Conditions for an energy difference from 2-RDM bounds: 7 electrons in 6 orbitals of CoO at 3.05 Å

CoO, with its nuclei 3.05 Å apart along z. We keep 7 electrons in 6 localized ROHF/def2-SVP orbitals of the doublet, and freeze the other 28. Filled in the mean field: 1 = s(Co), 2 = d(Co), 3 = py(O). Half filled: 4 = dyz(Co). Empty: 5 = d′(Co), 6 = pz(O).

H = Σ h_pq E_pq + ½ Σ (pq|rs)(E_pq E_rs − δ_qr E_ps), where E_pq = a_p†a_q + b_p†b_q, and a and b annihilate up and down electrons. Our bounds are for this finite model, defined by these rounded integrals, with h_pq = h_qp, (pq|rs) = (qp|rs) = (rs|pq) and all others zero. All energies are in millihartree.
h11 = −2048, h22 = −3583, h33 = −2248, h44 = −3594, h55 = −3419, h66 = −2255, h12 = −2, h15 = 13, h16 = 85, h25 = 3, h26 = −28, h34 = −6, h56 = 6
(11|11) = 283, (11|22) = 367, (11|33) = 197, (11|44) = 368, (11|55) = 366, (11|66) = 210, (22|22) = 964, (22|33) = 173, (22|44) = 930, (22|55) = 862, (22|66) = 190, (33|33) = 799, (33|44) = 172, (33|55) = 171, (33|66) = 693, (44|44) = 979, (44|55) = 868, (44|66) = 190, (55|55) = 925, (55|66) = 188, (66|66) = 742
(12|12) = 7, (13|13) = 2, (14|14) = 6, (15|15) = 8, (16|16) = 36, (24|24) = 21, (25|25) = 42, (26|26) = 1, (36|36) = 38, (45|45) = 43, (56|56) = 1
(11|16) = 16, (11|26) = 3, (11|34) = 1, (22|12) = −4, (22|15) = −4, (22|16) = 43, (22|26) = 18, (22|34) = 3, (22|56) = −4, (33|12) = 5, (33|15) = −2, (33|16) = −119, (33|25) = −2, (33|26) = −8, (33|34) = −4, (33|56) = −1, (44|12) = −4, (44|15) = −4, (44|16) = 44, (44|26) = 17, (44|34) = 3, (44|56) = −4, (55|12) = −4, (55|16) = 44, (55|26) = 16, (55|34) = 2, (55|56) = −3, (66|12) = 6, (66|15) = −2, (66|16) = −127, (66|25) = −2, (66|26) = −8, (66|34) = −3, (66|56) = −1
(12|16) = −2, (12|25) = −2, (12|26) = 1, (13|36) = −8, (14|45) = −2, (14|46) = 2, (15|16) = 1, (15|56) = 2, (16|25) = 1, (16|26) = 3, (16|34) = 1, (23|36) = −1, (24|46) = 1, (25|26) = −1, (25|56) = 1, (45|46) = −1

Let Δ be the energy of the lowest quartet with 7 electrons less that of the lowest doublet with 7, which is a spin gap within these orbitals. The difference of two lower bounds only estimates Δ. A rigorous window takes each lower bound against the other state's upper bound, so its width is the sum of the two gaps. Which conditions narrow it? The variational 2-RDM (two-electron reduced density matrix) lower bound, or bootstrap, is a semidefinite program. Its unknowns are the one- and two-body moments (expectation values), and it minimizes ⟨H⟩ under conditions that the true state meets. The moments that it finds, the minimizer, need not be those of any state. They can be taken real, and averaged over spin rotations and the changes of orbitals' signs that leave H unchanged. For an open shell, averaging over rotations makes the program smaller but the bound weaker. We start with the sum rules ⟨N⟩ = 7, ⟨E_pq N⟩ = 7⟨E_pq⟩ and ⟨S²⟩ = ¾ for the doublet, or ⟨N⟩ = 7, ⟨E_pq N⟩ = 7⟨E_pq⟩ and ⟨S²⟩ = 15/4 for the quartet, and with ⟨O†O⟩ ≥ 0 for every O that removes two electrons (the P condition), adds two (Q) or moves one (G). At each step we try further conditions, going on to larger ones, up to a limit, if none gains much. We shortlist them by their results, and from that list keep for both states the cheapest that narrows the window at least nine tenths as much as the best. Where a cost differs between the states we give the larger.

For orbital 1, say, α1 = a1†a1, β1 = b1†b1, α1′ = 1 − α1, n1 = E11, m1 = 2 − n1, q1 = n1 − 1, S1 is its spin, and z1 and s1 project on zero and single occupation. Numbers are computed in floating point unless they are called proved. Proved bounds are rounded outwards. Unproved energies and gains can be off by 1 in their last digit, as we round them so that they add up. Working uses the printed numbers, an expectation value given without working uses the unrounded moments, and a 0 may be a small number rounded.

The upper bounds come from trial states. Their main configurations are given as the number of electrons in each orbital, with their weights rounded down.
With 7 electrons, the lowest doublet eigenvector is at −11664.416, with 211111 99.0%, 111112 0.72%, 221110 0.14%.
With 7 electrons, the lowest quartet eigenvector is at −11664.616, with 211111 99.2%, 111112 0.60%, 221110 0.09%.
They put Δ at −0.200.

Step 1. P, Q and G leave gaps of 1.229 and 1.308. So the difference of the two lower bounds has an error of −0.079, and the window on Δ has width 2.537.

We look at the doublet. We show a few of the moments, rounded, in units of 10⁻⁴. We mostly pick ones that differ a lot from the trial state's, or that a test below depends on.
moment | meaning | trial state | minimizer
S2·S3 | spin correlation of d(Co) and py(O) | −4159 | −5295
S2·S6 | spin correlation of d(Co) and pz(O) | −4125 | −3586
S3·S5 | spin correlation of py(O) and d′(Co) | −4175 | −6248
S4·S6 | spin correlation of dyz(Co) and pz(O) | −4168 | −5827
S5·S6 | spin correlation of d′(Co) and pz(O) | −4093 | 117
E61 | an electron from s(Co) to pz(O) | 846 | 745
E62 | an electron from d(Co) to pz(O) | −341 | −433
Against the trial state, the minimizer changes the terms of H that move no electrons by +0.58. Among the others, it saves most on moving an electron from s(Co) to pz(O) (−1.10), then an electron from d(Co) to pz(O) (−0.55).

To find the numbered tests, we scan thousands of simple inequalities at the minimizer, and pick a few that it breaks, favouring short ones with a large estimated gain.

(1) The spin of py(O) can't pair fully with d(Co), dyz(Co) and d′(Co) at once. They have spin j ≤ 3/2, and its product with a spin ½ is at least −(j + 1)/2. So S3·(S2 + S4 + S5) ≥ −(5/4) s3.
⟨(5/4) s3 + S2·S3 + S3·S4 + S3·S5⟩ = (5/4)(9970) + (−5295) + (−3964) + (−6248) = −3044.5, which is impossible. The trial state gives 4.6.

We look at the quartet.
moment | meaning | trial state | minimizer
q5 | excess electrons in d′(Co) | 1 | 2
m1q5 | holes in s(Co) times excess electrons in d′(Co) | 0 | 34
S4·S6 | spin correlation of dyz(Co) and pz(O) | −1650 | −5041
S5·S6 | spin correlation of d′(Co) and pz(O) | −1578 | 1350
E61 | an electron from s(Co) to pz(O) | 767 | 657
Against the trial state, the minimizer changes the terms of H that move no electrons by +1.98. Among the others, it saves most on moving an electron from s(Co) to pz(O) (−2.28), then an electron from d(Co) to pz(O) (−0.72).

Erdahl's T2 condition is ⟨O†O + OO†⟩ ≥ 0 for any sum O of products of a creator followed by two annihilators. The three-body terms cancel.
(2) This tests the spins and occupations of dyz(Co), d′(Co) and pz(O) with the T2 operators u = E65a4 and v = E64a5, writing (u,v) for ⟨u†v + vu†⟩.
(u,u) = ⟨½ + ½ q4q5 − ½ q4q6 − ½ q5q6 − 2 S5·S6⟩ = 5000 + ½(1) − ½(7) − ½(4) − 2(1350) = 2295
(v,v) = ⟨½ + ½ q4q5 − ½ q4q6 − ½ q5q6 − 2 S4·S6⟩ = 5000 + ½(1) − ½(7) − ½(4) − 2(−5041) = 15077
(u,v) = ⟨−¼ − ¼ q4q5 + ¼ q4q6 + ¼ q5q6 − S4·S5 + S4·S6 + S5·S6⟩ = −2500 − ¼(1) + ¼(7) + ¼(4) − 2495 + (−5041) + 1350 = −8683.5
For O = 3u + 2v, (O,O) = 9(2295) + 4(15077) + 12(−8683.5) = −23239, which is impossible. The trial state gives 7878.

(3) X = m1 − q5, or 3 less the electrons in s(Co) and d′(Co), takes integer values, so X² ≥ X.
⟨X⟩ = ⟨m1 − q5⟩ = 196 − 2 = 194
⟨X²⟩ = ⟨1 + m1 + 2 z1 − s5 − 2 m1q5⟩ = 10000 + 196 + 2(7) − 9986 − 2(34) = 156
⟨½X(X − 1)⟩ = ½(156) − ½(194) = −19, which is impossible. The trial state gives 0.9.

T1 is like T2, but for products of three annihilators. T2′ extends T2 by letting each of its two squares add its own single annihilators, on any of the same orbitals, to O. Braces limit O to some orbitals. Three sets in braces give the orbitals for each of O's three factors. Doublet or quartet limits O to that spin. We can ask that a few orbitals have a positive reduced density matrix, with only the electron numbers and spins that the other orbitals can complete. Its higher moments are new unknowns, shared with any other condition on those orbitals.
A condition's cost is its number of Lagrange multipliers: one for an equation or inequality, and r(r + 1)/2 for each spin block with r rows, which makes 2034 for P, Q and G. Its gain is the rise in the bound when we add it and solve again.
To search for good orbitals for a type of condition, we estimate the gains of many choices for one state, solve with up to three of the most promising, and list the best for that state. Other candidates may just take the orbitals of a numbered test. In all we solve with 17 conditions, and list 10.
condition | cost | doublet's gain | quartet's gain | error | width
(1) alone | 1 | 0.164 | 0.000 | −0.243 | 2.373
(3) alone | 1 | 0.011 | 0.014 | −0.076 | 2.512
(2) with any coefficients | 3 | 0.408 | 0.323 | −0.164 | 1.806
T1 on {3}{6}{2,5} | 13 | 0.314 | 0.018 | −0.375 | 2.205
density matrix of {1,5} | 15 | 0.011 | 0.014 | −0.076 | 2.512
T1 on {4,5,6} | 37 | 0.389 | 0.312 | −0.156 | 1.836
T2′ on {6}†{4}{5} | 37 | 0.411 | 0.325 | −0.165 | 1.801
quartet T1 on {1,2,3,4,5} | 55 | 0.074 | 0.000 | −0.153 | 2.463
(2) for every choice of orbitals | 120 | 0.215 | 0.228 | −0.066 | 2.094
T2 on {3,4}†{2,5}{2,5,6} | 157 | 0.748 | 0.623 | −0.204 | 1.166
We keep T2 on {3,4}†{2,5}{2,5,6}, and the gaps become 0.481 and 0.685. The window is narrower, but the two errors cancel less well than before.

Step 2. The quartet has the larger gap.
moment | meaning | trial state | minimizer
q3q6 | excess electrons in py(O) times excess electrons in pz(O) | 0 | −43
S3·S4 | spin correlation of py(O) and dyz(Co) | −1742 | −2397
S5·S6 | spin correlation of d′(Co) and pz(O) | −1578 | −948
E61 | an electron from s(Co) to pz(O) | 767 | 577
E61E43 | electrons from s(Co) to pz(O) and from py(O) to dyz(Co) | −12 | −700

The negative eigenvalues of the whole T1 matrix, over spin orbitals, add up to −3626 in those units, with most weight on products of the orbitals 344 (10%), 334 (9%), 226 (8%) and 256 (7%). Those of T2 add up to −14762, led by 6†34 (3%), 4†66 (3%), 2†34 (3%) and 4†26 (2%).

(4) X = q3 + q6 − q5 takes integer values, so X² ≥ X.
⟨X⟩ = ⟨q3 + q6 − q5⟩ = 64 + 115 − 6 = 173
⟨X²⟩ = ⟨3 − s3 − s5 − s6 − 2 q3q5 + 2 q3q6 − 2 q5q6⟩ = 30000 − 9936 − 9981 − 9843 − 2(−2) + 2(−43) − 2(28) = 102
⟨½X(X − 1)⟩ = ½(102) − ½(173) = −35.5, which is impossible. The trial state gives 11.8. Mixing in 35.5/47.3 ≈ 75% of the trial state would repair it, so alone it can close at most that much of the gap.

(5) This tests the amplitude for moving two electrons from s(Co) and py(O) to dyz(Co) and pz(O) with the T2 operators u = b3†a4b4 and v = a6†a1a4.
(u,u) = ⟨β3′α4β4 + β3α4′β4′⟩ = ⟨½ − ½ s4 − ½ q3q4⟩ = 5000 − ½(9981) − ½(24) = −2.5, which is already impossible
(v,v) = ⟨α1α4α6′ + α1′α4′α6⟩ = ⟨¼ + ¼ q4 − ¼ q6 − ¼ m1q4 + ¼ m1q6 − ¼ q4q6 + ⅓ S1·S4 − ⅓ S1·S6 − ⅓ S4·S6⟩ = 2500 + ¼(13) − ¼(115) − ¼(8) + ¼(138) − ¼(−19) + ⅓(−98) − ⅓(−32) − ⅓(−1290) ≈ 2920
(u,v) = ⟨−a6†b4†b3a1⟩ = ⟨−⅙ E41E63 − ⅓ E61E43⟩ = −⅙(9) − ⅓(−700) ≈ 232
For O = 16u − v, (O,O) = 256(−2.5) + 2920 − 32(232) = −5144, which is impossible. The trial state gives 3045.

We solve with 23 conditions, and list 11.
condition | cost | doublet's gain | quartet's gain | error | width
(4) alone | 1 | 0.022 | 0.035 | −0.191 | 1.109
(5) with any coefficients | 3 | 0.012 | 0.009 | −0.207 | 1.145
T2 on {3,6}†{4}{1,4} | 24 | 0.018 | 0.012 | −0.210 | 1.136
T1 on {1,5,6} | 37 | 0.075 | 0.086 | −0.193 | 1.005
T1 on {2,4,6} | 37 | 0.023 | 0.020 | −0.207 | 1.123
quartet T1 on {1,2,3,4,5} | 55 | 0.000 | 0.000 | −0.204 | 1.166
(4) for every choice of orbitals | 60 | 0.029 | 0.047 | −0.186 | 1.090
T2 on {1,2,6}†{5}{1,5,6} | 141 | 0.102 | 0.120 | −0.186 | 0.944
T1 on {1,2,5,6} | 220 | 0.125 | 0.143 | −0.186 | 0.898
T2′ on {1,2,5}†{6}{1,2,6} | 297 | 0.054 | 0.074 | −0.184 | 1.038
density matrices of {1,2,6}, {1,3,4} and {2,3,4} | 312 | 0.157 | 0.206 | −0.155 | 0.803
We keep the density matrices of {1,2,6}, {1,3,4} and {2,3,4}, and the gaps become 0.324 and 0.479.

Step 3. The quartet has the larger gap.
moment | meaning | trial state | minimizer
q3q6 | excess electrons in py(O) times excess electrons in pz(O) | 0 | −39
S4·S6 | spin correlation of dyz(Co) and pz(O) | −1650 | −1235
S5·S6 | spin correlation of d′(Co) and pz(O) | −1578 | −949
E61 | an electron from s(Co) to pz(O) | 767 | 630
E24E64 | electrons from dyz(Co) to d(Co) and from dyz(Co) to pz(O) | 0 | −157

(6) This tests the amplitude for moving two electrons from dyz(Co) to d(Co) and pz(O) with the T2′ operators u = E64a4, v = q4a2 and w = q4a5.
(u,u) = ⟨½ − ½ s4 − ½ q4q6⟩ = 5000 − ½(9982) − ½(1) = 8.5
(v,v) = ⟨1 − s4⟩ = 10000 − 9982 = 18
(w,w) = ⟨1 − s4⟩ = 10000 − 9982 = 18
(u,v) = ⟨−E24E64⟩ = 157
(u,w) = ⟨−E54E64⟩ = −62
(v,w) = 0
For O = 2u − v + w, (O,O) = 4(8.5) + 18 + 18 − 4(157) + 4(−62) − 2(0) = −806, which is impossible. The trial state gives 2.3.

(7) X = q3 + q6, the electrons in py(O) and pz(O) less 2, takes integer values, so X² ≥ X.
⟨X⟩ = ⟨q3 + q6⟩ = 45 + 98 = 143
⟨X²⟩ = ⟨2 − s3 − s6 + 2 q3q6⟩ = 20000 − 9955 − 9861 + 2(−39) = 106
⟨½X(X − 1)⟩ = ½(106) − ½(143) = −18.5, which is impossible. The trial state gives 9.9. So alone it can close at most 18.5/28.4 ≈ 65% of the gap.

We solve with 13 conditions, and list 9.
condition | cost | doublet's gain | quartet's gain | error | width
(7) alone | 1 | 0.008 | 0.033 | −0.130 | 0.762
(6) with any coefficients | 6 | 0.023 | 0.019 | −0.159 | 0.761
(7) for every choice of orbitals | 15 | 0.044 | 0.050 | −0.149 | 0.709
quartet T1 | 210 | 0.000 | 0.000 | −0.155 | 0.803
T1 on {1,2,5,6} | 220 | 0.058 | 0.068 | −0.145 | 0.677
T2′ on {4,6}†{2,4}{4,5} | 274 | 0.042 | 0.034 | −0.163 | 0.727
density matrices of {2,4,6}, {2,5,6} and {4,5,6} | 312 | 0.089 | 0.128 | −0.116 | 0.586
density matrices of {1,4,6}, {1,5,6} and {2,4,6} | 312 | 0.101 | 0.168 | −0.088 | 0.534
T2′ on {1,4,6}†{4}{2,4,5} | 346 | 0.052 | 0.052 | −0.155 | 0.699
We keep the density matrices of {1,4,6}, {1,5,6} and {2,4,6}, and the gaps become 0.223 and 0.311.

Step 4. The quartet has the larger gap. The unit is now 10⁻⁵.
moment | meaning | trial state | minimizer
s2 | d(Co) singly occupied | 99895 | 99493
S2·S5 | spin correlation of d(Co) and d′(Co) | 24971 | 24885
S3·S4 | spin correlation of py(O) and dyz(Co) | −17416 | −20815
S5·S6 | spin correlation of d′(Co) and pz(O) | −15776 | −11532
E61 | an electron from s(Co) to pz(O) | 7669 | 6653

(8) The spin of d′(Co) can couple to d(Co) only while that holds one electron, and S2·S5 is −¾ in a singlet and ¼ in a triplet. So S2·S5 ≤ ¼ s2.
⟨¼ s2 − S2·S5⟩ = ¼(99493) − 24885 = −11.75, which is impossible. The trial state gives 3.3.

We solve with 18 conditions, and list 11.
condition | cost | doublet's gain | quartet's gain | error | width
density matrix of {2,5} | 15 | 0.001 | 0.005 | −0.084 | 0.528
(8) for every choice of orbitals | 30 | 0.000 | 0.004 | −0.084 | 0.530
quartet T1 | 210 | 0.000 | 0.000 | −0.088 | 0.534
T1 on {2,4,5,6} | 220 | 0.013 | 0.011 | −0.090 | 0.510
T1 on {1,6}{3,4,5}{3,4,5,6} | 423 | 0.030 | 0.027 | −0.091 | 0.477
T2′ on {3,4,5}†{4,5}{4,6} | 480 | 0.017 | 0.010 | −0.095 | 0.507
density matrix of {2,4,5,6} | 846 | 0.095 | 0.072 | −0.111 | 0.367
T1 on {1,2,4,5,6} | 875 | 0.038 | 0.033 | −0.093 | 0.463
density matrices of {1,3,5,6} and {2,4,5,6} | 1692 | 0.102 | 0.112 | −0.078 | 0.320
T2 on {2,4,5,6} | 2380 | 0.024 | 0.013 | −0.099 | 0.497
all of T1 | 2695 | 0.078 | 0.073 | −0.093 | 0.383
We keep the density matrices of {1,3,5,6} and {2,4,5,6}, and the gaps become 0.121 and 0.199.

Step 5. The quartet has the larger gap.
moment | meaning | trial state | minimizer
S2·S6 | spin correlation of d(Co) and pz(O) | −16038 | −14820
S3·S4 | spin correlation of py(O) and dyz(Co) | −17416 | −18776
S4·S6 | spin correlation of dyz(Co) and pz(O) | −16500 | −15318
E61 | an electron from s(Co) to pz(O) | 7669 | 7160
E62 | an electron from d(Co) to pz(O) | −2063 | −2380

We solve with 8 conditions, and list 5.
condition | cost | doublet's gain | quartet's gain | error | width
density matrices of {1,2,3}, {2,3,6}, {3,4,5} and {3,4,6} | 416 | 0.023 | 0.055 | −0.046 | 0.242
T1 on {1,2,3,4,6} | 875 | 0.011 | 0.016 | −0.073 | 0.293
all of T1 | 2695 | 0.018 | 0.024 | −0.072 | 0.278
T2 on {1,2,3,4,5,6}†{3,4}{1,2,3,4,5} | 5559 | 0.086 | 0.026 | −0.138 | 0.208
T2′ on {1,2,5,6}†{2,3,4,5}{1,2,3,4,5} | 6706 | 0.017 | 0.017 | −0.078 | 0.286
We keep T2 on {1,2,3,4,5,6}†{3,4}{1,2,3,4,5}, and the gaps become 0.035 and 0.173. The window is narrower, but the two errors cancel less well than before.

For comparison, P, Q and G would leave 0.224 and 0.394 with all of T1 at a cost of 2695, or 0.008 and 0.041 with all of T2′ at a cost of 30201.

For the member of the multiplet with Sz = S, which S₊ annihilates, instead of the average over rotations, P, Q and G alone would cost 5772 and leave an energy gap of 0.458 for the doublet and 0.021 for the quartet.

For the conditions that we kept, the Lagrange multipliers write H as a constant plus terms with nonnegative expectation values (a sum-of-squares certificate, too long to print). Rounding them and the trial states, checking in exact arithmetic and rounding the result outwards proves −11664.452 ≤ E(doublet) ≤ −11664.415 and −11664.789 ≤ E(quartet) ≤ −11664.615.
So −0.374 ≤ Δ ≤ −0.163.